Completing the square for a quadratic-plus-quartic potential on the line

(a) A particle on the line has H = −d²/dx² + V with V = 2x⁴ − x²/2 (ħ²/2m = 1). E₀ is its lowest energy among odd states. Bound E₀ from below by factorizing H, and from above by a trial state.
(b) As in (a), with V = 9x⁴ − x²/2.

Bounds are rounded outwards (lower ones down, upper ones up). Gaps, and the percentages by which bounds miss, come from the rounded numbers as printed.

(a) Writing ψ = xf(|x|) makes f a radial function in 3 dimensions, with ∇²f = f″ + 2f′/x and weight x². Below, x stands for |x|.

For real W(x), integrating ‖f′ + Wf‖² by parts gives H = A†A + U, with A = d/dx + W and U = V + div W − W², where div W = W′ + 2W/x (it is enough to treat f that vanish near x = 0). As A†A ≥ 0, E₀ ≥ inf U, and a number lies under U if the difference can be written with no negative term.

With W = ax, U = 2x⁴ − (a² + 1/2)x² + 3a, and inf U is largest near a = 1.73. For W = 3x/2,
  div W = 9/2 and W² = 9x²/4
  U = 2x⁴ − 11x²/4 + 9/2
  U − 71/20 = 2x⁴ − 11x²/4 + 19/20 = 2(x² − 11/16)² + 3/640 ≥ 0
so E₀ ≥ 71/20 = 3.55.

With W = bx² + a, U = (2 − b²)x⁴ − (2ab + 1/2)x² + 4bx − a² + 2a/x, and inf U is largest near a = 0.617 and b = 1.38. For W = 34x²/25 + 3/5,
  div W = 136x/25 + 6/(5x) and W² = 1156x⁴/625 + 204x²/125 + 9/25
  U = 94x⁴/625 − 533x²/250 + 136x/25 − 9/25 + 6/(5x)
  x(U − 103/25) = 94x⁵/625 − 533x³/250 + 136x²/25 − 112x/25 + 6/5 = (x − 2/3)²[(x − 2)²(94x/625 + 27/40) + 1907x²/15000 + 74x/625] + 91x³/1875 + 367x²/33750 ≥ 0
so E₀ ≥ 103/25 = 4.12.

Upper bound. The mean energy of any trial state is at least E₀. The state f = e^(−ax²/2) has ⟨xⁿ⁺²⟩/⟨xⁿ⟩ = (n + 3)/(2a), and kinetic energy 3a/2. So ⟨H⟩ = 3a/2 + 15/(2a²) − 3/(4a), which has a minimum near a = 2.08, and a = 2 gives E₀ ≤ 3 + 15/8 − 3/8 = 9/2 = 4.5.

A more flexible state does better. Take f = (1 + x²)φ with φ = e^(−3x²/2), so that f′/φ = −3x³ − x. Averaging over the normalized φ², ⟨xⁿ⁺²⟩/⟨xⁿ⟩ = (n + 3)/6, so ⟨x²⟩ = 1/2, ⟨x⁴⟩ = 5/12, ⟨x⁶⟩ = 35/72 and ⟨x⁸⟩ = 35/48. Then
  norm = ⟨x⁴ + 2x² + 1⟩ = 5/12 + 1 + 1 = 29/12
  kinetic = ⟨9x⁶ + 6x⁴ + x²⟩ = 35/8 + 5/2 + 1/2 = 59/8
  potential = ⟨2x⁸ + 7x⁶/2 + x⁴ − x²/2⟩ = 35/24 + 245/144 + 5/12 − 1/4 = 479/144
and E₀ ≤ (59/8 + 479/144)/(29/12) = 1541/348 < 4.4282.

So 4.1200 ≤ E₀ ≤ 4.4282, a gap of 6.9% of the height above the bottom of the well (4.45). Numerically (uncertified) E₀ ≈ 4.42208. On the same scale the lower bounds 3.5500 and 4.1200 miss it by 20% and 6.8%, and the upper bounds 4.5000 and 4.4282 by 1.8% and 0.14%. In the numerical state, and for the last W, ⟨A†A⟩ makes up 4% of E₀ − 103/25 and ⟨U − 103/25⟩ the other 96%.

(b) With W = ax, U = 9x⁴ − (a² + 1/2)x² + 3a, and inf U is largest near a = 2.94. For W = 3x,
  div W = 9 and W² = 9x²
  U = 9x⁴ − 19x²/2 + 9
  U − 32/5 = 9x⁴ − 19x²/2 + 13/5 = 9(x² − 19/36)² + 67/720 ≥ 0
so E₀ ≥ 32/5 = 6.4.

With W = bx² + a, U = (9 − b²)x⁴ − (2ab + 1/2)x² + 4bx − a² + 2a/x, and inf U is largest near a = 0.860 and b = 2.94. For W = 47x²/16 + 13/16,
  div W = 47x/4 + 13/(8x) and W² = 2209x⁴/256 + 611x²/128 + 169/256
  U = 95x⁴/256 − 675x²/128 + 47x/4 − 169/256 + 13/(8x)
  x(U − 57/8) = 95x⁵/256 − 675x³/128 + 47x²/4 − 1993x/256 + 13/8 = (x − 1/2)²[(95/256)x(x − 2)² + (475/256)(x − 848/475)² + 557/950] + 149x³/1024 + 17x²/1024 ≥ 0
so E₀ ≥ 57/8 = 7.125.

With W = kx² + bx + a, U = (9 − k²)x⁴ − 2bkx³ − (2ak + b² + 1/2)x² + (4k − 2ab)x + 3b − a² + 2a/x, and inf U is largest near a = 0.244, b = 1.38 and k = 2.11. For W = 13x²/6 + 4x/3 + 1/4,
  div W = 26x/3 + 4 + 1/(2x) and W² = 169x⁴/36 + 52x³/9 + 103x²/36 + 2x/3 + 1/16
  U = 155x⁴/36 − 52x³/9 − 121x²/36 + 8x + 63/16 + 1/(2x)
  x(U − 121/16) = 155x⁵/36 − 52x⁴/9 − 121x³/36 + 8x² − 29x/8 + 1/2 = (x − 1/3)²[(155/36)x(x − 1)² + (154/27)(x − 99/112)² + 1643/115584] + (169/334368)(x − 33/13)² ≥ 0
so E₀ ≥ 121/16 > 7.562.

Upper bound. The state f = e^(−ax²/2) has ⟨xⁿ⁺²⟩/⟨xⁿ⟩ = (n + 3)/(2a), and kinetic energy 3a/2. So ⟨H⟩ = 3a/2 + 135/(4a²) − 3/(4a), which has a minimum near a = 3.51, and a = 7/2 gives E₀ ≤ 21/4 + 135/49 − 3/14 = 1527/196 < 7.791.

A more flexible state does better. Take f = (1 + 3x²/2)φ with φ = e^(−5x²/2), so that f′/φ = −15x³/2 − 2x. Averaging over the normalized φ², ⟨xⁿ⁺²⟩/⟨xⁿ⟩ = (n + 3)/10, so ⟨x²⟩ = 3/10, ⟨x⁴⟩ = 3/20, ⟨x⁶⟩ = 21/200 and ⟨x⁸⟩ = 189/2000. Then
  norm = ⟨9x⁴/4 + 3x² + 1⟩ = 27/80 + 9/10 + 1 = 179/80
  kinetic = ⟨225x⁶/4 + 30x⁴ + 4x²⟩ = 189/32 + 9/2 + 6/5 = 1857/160
  potential = ⟨81x⁸/4 + 207x⁶/8 + 15x⁴/2 − x²/2⟩ = 15309/8000 + 4347/1600 + 9/8 − 3/20 = 11211/2000
and E₀ ≤ (1857/160 + 11211/2000)/(179/80) = 68847/8950 < 7.693.

So 7.562 ≤ E₀ ≤ 7.693, a gap of 1.7% of the height above the bottom of the well (7.69). Numerically (uncertified) E₀ ≈ 7.6853. On the same scale the lower bounds 6.400, 7.125 and 7.562 miss it by 17%, 7.3% and 1.6%, and the upper bounds 7.791 and 7.693 by 1.4% and 0.10%. In the numerical state, and for the last W, ⟨A†A⟩ makes up 1% of E₀ − 121/16 and ⟨U − 121/16⟩ the other 99%.